Moment hierarchy for the spin-3/2 Heisenberg model on the ruby lattice with the diameters of its hexagons, J = (1, −0.3, 0.2)

Spins 3/2 sit on the infinite ruby lattice with the diameters of its hexagons. Its 2D cell has six sites (A1 to A6), and A3(0,1) is A3 shifted by (0,1) cells. Each cell's 15 bonds form three symmetry classes:
class 1, J₁ = 1: A1–A4, A1–A5, A2–A3, A2–A6, A3–A6, A4–A5 (making triangles)
class 2, J₂ = −0.3: A1–A2, A1–A3(0,1), A2–A4(−1,0), A3–A5(−1,0), A4–A6(0,1), A5–A6 (making hexagons)
class 3, J₃ = 0.2: A1–A6(−1,1), A2–A5(−1,1), A3–A4(−1,−1) (diameters, making dimers)
H = Σ J Sᵢ·Sⱼ counts each bond once, with ħ = 1. Bound the ground-state energy per site, e.

Bounds and proved ranges are rounded outwards (lower ends down, upper ends up), and a tiny safety margin can shift even round values. Gaps and percentages come from the printed numbers.

Let c₁, c₂, c₃ be the means of ⟨S·S⟩ over each class. Then e = c₁ − 0.3 c₂ + 0.1 c₃. Adding angular momenta shows −c₂ ≥ −9/4 on a bond, c₃ ≥ −15/4 on a bond and 3c₁ ≥ −21/4 on a triangle (A1, A4, A5). Multiplying by 0.3, 0.1 and 1/3 and summing gives e ≥ −2.8000.

Any state bounds e from above. These repeat a unit along the given cell vectors, perhaps with commuting or disjoint gates on top, so that interval arithmetic can evaluate them on the infinite lattice.
optimized unit | repeated by | e ≤
six unentangled spins | (1,0) (0,1) | −1.6875 + 10⁻⁶
six spins with 15 commuting gates exp(−iθSᶻSᶻ), one a bond, in local axes | (1,0) (0,1) | −1.9628
one 6-site cluster | (1,0) (0,1) | −2.0290
two 6-site clusters joined by six 2-site gates | (1,0) (1,−2) | −2.0427

The matrix ⟨P†Q⟩ over any list of operators is positive semidefinite in every state. A ground state averaged over symmetries keeps its energy, so entries can be equated under translations and 12 point operations, and many vanish or coincide by spin symmetries and time reversal. Optimizing over the remaining entries, or moments, is a semidefinite program, whose dual certificate is verified in interval arithmetic. The list is centred on A1, with 1 included, and reach is the sum of an operator's sites' distances from the centre, in bonds. For example, with A1, A4, A2 as sites 0 to 2, the matrix's real part, summed over components, includes
P \ Q | S₀ | S₁ | S₂ | iS₀×S₁ | iS₀×S₂
S₀ | 15/4 | c₁ | c₂ | −c₁ | −c₂
S₁ | c₁ | 15/4 | ⟨S₁·S₂⟩ | c₁ | 0
S₂ | c₂ | ⟨S₁·S₂⟩ | 15/4 | 0 | c₂
iS₀×S₁ | −c₁ | c₁ | 0 | 225/16 − c₁ − ⟨(S₀·S₁)²⟩ | (15/4)⟨S₁·S₂⟩ − Re⟨(S₀·S₁)(S₀·S₂)⟩
iS₀×S₂ | −c₂ | 0 | c₂ | (15/4)⟨S₁·S₂⟩ − Re⟨(S₀·S₁)(S₀·S₂)⟩ | 225/16 − c₂ − ⟨(S₀·S₂)²⟩

rung | operators added (how many) | moments | e ≥ | relative gap to −2.0427 | uncertified c₁, c₂, c₃ | seconds
1 | Sᵢ to reach 1 (6) | 7 | −2.8126 | 38% | −1.88, 1.88, −3.75 | <0.1
2 | Sᵢ to reach 3 (39) | 54 | −2.8126 | 38% | −1.88, 1.88, −3.75 | <0.1
3 | Sᵢ·Sⱼ on bonds to reach 3 (24) | 119 | −2.8126 | 38% | −1.88, 1.88, −3.75 | <0.1
4 | Sᵢ×Sⱼ on bonds to reach 5 (62) | 472 | −2.2398 | 9.6% | −1.73, 1.13, −1.74 | 0.3
5 | rank-2 SᵢSⱼ on bonds to reach 3 (24) | 472 | −2.2398 | 9.6% | −1.73, 1.13, −1.74 | 0.3
6 | products of spins two steps apart to reach 2 (63) | 1198 | −2.2265 | 9.0% | −1.72, 1.11, −1.75 | 1
7 | three-spin products to reach 2 (40) | 1399 | −2.1930 | 7.4% | −1.70, 1.09, −1.71 | 2
8 | Sᵢ·Sⱼ on bonds to reach 6 (69); Sᵢ×Sⱼ on bonds to reach 6 (69); rank-2 SᵢSⱼ on bonds to reach 6 (69); products of spins two steps apart to reach 3 (87); three-spin products to reach 4 (168) | 4463 | −2.1808 | 6.8% | −1.70, 1.07, −1.63 | 31
Rank 2 is the symmetric traceless part of the tensor product, and pairs two steps apart get all three products. Three-spin products live on connected triples, as Sᵢ(Sⱼ·Sₖ) and Sᵢ·(Sⱼ×Sₖ). The levels of a triangle require 3c₁ ≥ −5.25, but rungs 1, 2 and 3 have −5.64, −5.64 and −5.64. Rung 4 has −5.19.

Starting from rung 7's −2.1930, each group of operators is either dropped or extended by one shell, and the extensions' gains were used to choose rung 8:
operators | e ≥ if dropped | next reach (how many) | moments | e ≥ if extended
Sᵢ | −2.2299 | 4 (71) | 1892 | −2.1921
Sᵢ·Sⱼ on bonds | −2.2098 | 4 (28) | 1431 | −2.1928
Sᵢ×Sⱼ on bonds | −2.2555 | 6 (69) | 1500 | −2.1925
rank-2 SᵢSⱼ on bonds | −2.1930 | 4 (28) | 1431 | −2.1930
products of spins two steps apart | −2.2038 | 3 (87) | 1579 | −2.1922
three-spin products | −2.2265 | 3 (112) | 2359 | −2.1840
Dropping Sᵢ×Sⱼ on bonds costs most, 0.0625 or 42% of that rung's gap. Of the extensions that were run, that of three-spin products gains most, 0.009 or 6.0% of that rung's gap.

Rung 8 raises the −2.8000 worked out above to −2.1808, with a separate certificate that isn't printed. So −2.1808 ≤ e ≤ −2.0427, which is 0.3552 to 0.4933 below the unentangled state's −1.6875. Minimizing and maximizing a mean under rung 7 and e ≤ −2.0427 bounds it too.
symmetry-averaged mean | rung 8, uncertified | best trial state | proved range
c₁ | −1.696 | −1.611 | −1.852 to −1.411
c₂ | 1.071 | 0.850 | 0.325 to 1.929 (valid, but the solve stopped short)
c₃ | −1.630 | −1.770 | −2.942 to 1.576
S·S on A1–A6 (2 steps) | −0.766 | not run | −2.477 to 0.417
S·S on A1–A3 (2 steps) | −0.387 | not run | −1.339 to 1.112
S·S on A1–A6(1,0) (3 steps) | 0.739 | not run | ≥ −2.588
S·S on A1–A4(0,−1) (3 steps) | 0.183 | not run | not run
S·S on A1–A4(0,1) (4 steps) | 0.363 | not run | not run

At other values of J₃, rung 7 and a state with commuting gates, its repeating unit and angles chosen afresh for each row, give these bounds, beside the rung's uncertified means:
J₃ | e ≥ | e ≤ | relative gap | c₁ | c₂ | c₃ | S·S on A1–A6
−0.4 | −2.5656 | −2.4518 | 4.6% | −1.57 | 1.98 | 2.00 | −1.10
−0.2 | −2.3715 | −2.2481 | 5.5% | −1.61 | 1.92 | 1.86 | −1.08
0 | −2.2015 | −2.0492 | 7.4% | −1.67 | 1.77 | 1.44 | −1.05
0.4 | −2.4048 | −2.1820 | 10% | −1.61 | 1.05 | −2.38 | −0.79
0.6 | −2.6578 | −2.4197 | 9.8% | −1.55 | 1.05 | −2.65 | −0.78
1 | −3.2196 | −2.9348 | 9.7% | −1.45 | 1.02 | −2.93 | −0.76